A particle in a floor plan of ten rectangles

A · · · B
C D E F G
H · I J ·

The columns are 4, 2, 1, 2 and 3 wide, and the rows, from the top, 2, 2 and 1 high. Bound the lowest eigenvalue λ of the continuum −∇² in the lettered region, with ψ = 0 on its walls. How much does λ rise when one rectangle is removed?

Bounds, including those on each rise, are rounded outwards (lower ones down, upper ones up). Gaps and rises come from the printed bounds.

Enlarging the region lowers λ, so the enclosing 12×5 box gives λ ≥ π²(1/144 + 1/25) ≥ 0.4633. Rounding it into a disc of the same area 45 also lowers it (Faber–Krahn), so λ ≥ 2.4048²π/45 ≥ 0.4037. Along a wall-to-wall chord of length ℓ, the kinetic energy is at least π²/ℓ² per unit probability. Summed over the axis-parallel chords through a point, 1/ℓ² is 1/144 + 1/25 = 169/3600 in C; 1/144 + 1/16 = 5/72 in G; 1/25 + 1/16 = 41/400 in A and H; 1/144 + 1/9 = 17/144 in E and F; 1/16 + 1/9 = 25/144 in B; 1/9 + 1/9 = 2/9 in I and J; and no less in D. So λ ≥ 169π²/3600 ≥ 0.4633.

The inscribed 4×5 rectangle ACH gives λ ≤ 41π²/400 ≤ 1.012. A better trial state mixes the normalized ground states of two rectangles, each extended by zero: u₁ on ACH (4×5, level 1.012) and u₂ on CDEFG (12×2, level 2.536). Where they overlap, (∫uᵢuⱼ, ∫∇uᵢ·∇uⱼ) is (0.264, 0.123) for u₁u₂. These are rounded to the safe side, and ψ = 10u₁ + u₂ has ∫ψ² ≥ 106.28 and ∫|∇ψ|² ≤ 106.196, so λ ≤ 0.9993.

Hersch's method gives each shared edge its own number p, and adds p∫ψ² over that edge to the energy on one side and −p∫ψ² on the other, which changes nothing in total. Each rectangle then separates into intervals with these Robin coefficients at their ends (∞ at walls), and λ is at least the lowest rectangle's level. The table gives each interval's two coefficients and its ground state, with rounded constants and coordinates measured within the rectangle, and adds up the exact levels, each rounded down.

rectangle | x ends: ground state | y ends: ground state | level ≥
A | (∞, ∞): sin(πx/4) | (−0.3, ∞): sin(0.526(2−y)) | 0.616 + 0.277 = 0.893
B | (∞, ∞): sin(πx/3) | (−0.6, ∞): sinh(0.395(2−y)) | 1.096 − 0.157 = 0.939
C | (∞, 1.2): sin(0.660x) | (0.9, 0.3): cos(0.674y − 0.93) | 0.435 + 0.453 = 0.888
D | (−1.2, 0.7): cosh(1.21(2−x) + 0.66) | (∞, ∞): sin(πy/2) | −1.453 + 2.467 = 1.014
E | (−0.7, 0.5): cosh(0.767(1−x) + 0.78) | (1.6, ∞): sin(1.24(2−y)) | −0.588 + 1.539 = 0.951
F | (−0.5, 0.5): exp(−0.5x) | (0.7, ∞): sin(1.07(2−y)) | −0.250 + 1.153 = 0.903
G | (−0.5, ∞): sinh(0.429(3−x)) | (∞, 0.6): sin(1.05y) | −0.185 + 1.093 = 0.908
H | (∞, ∞): sin(πx/4) | (∞, −0.9): sin(0.542y) | 0.616 + 0.294 = 0.910
I | (∞, 0.4): sin(1.79x) | (∞, −1.6): sinh(1.43y) | 3.206 − 2.031 = 1.175
J | (−0.4, ∞): sin(0.380(2−x)) | (∞, −0.7): sin(0.921y) | 0.144 + 0.847 = 0.991

Hence λ ≥ 0.888, set by C. Subdividing tightens this. Each row below uses the optimal p on its grid for the lower bound, and Rayleigh–Ritz with piecewise biquadratic functions for the upper one. Graded parts grow as 1:3:5:… from both ends.

parts per side | numbers p | functions | lower | upper | gap/upper | time
1 | 10 | 21 | 0.894 | 0.955 | 6.4% | 8 ms
2 equal | 60 | 121 | 0.901 | 0.942 | 4.4% | 20 ms
4 equal | 280 | 561 | 0.914 | 0.935 | 2.2% | 40 ms
8 equal | 1200 | 2401 | 0.9233 | 0.9328 | 1.0% | 0.1 s
8 graded | 1200 | 2401 | 0.9279 | 0.9319 | 0.43% | 0.1 s
16 graded | 4960 | 9921 | 0.9304 | 0.9317 | 0.14% | 0.6 s

The certificate's 0.888 closes 91% of the gap between the chords' 0.4633 and the upper bound 0.9317.

Removing a rectangle can only raise λ. The same method encloses the new level, here for five of the rectangles, favouring the well-occupied ones, beside the (uncertified) probability that each held before. Rises are measured from [0.9304, 0.9317].

removed | probability | lower | upper | rise
A | 27% | 1.492 | 1.498 | 60% to 62%
B | <0.1% | 0.9297 | 0.9317 | at most 0.14%
C, which cuts off A and H | 67% | 1.493 | 1.499 | 60% to 62%
D, which cuts off ACH | 1.4% | 1.011 | 1.012 | 8.5% to 8.8%
H | 5.0% | 1.173 | 1.175 | 25% to 27%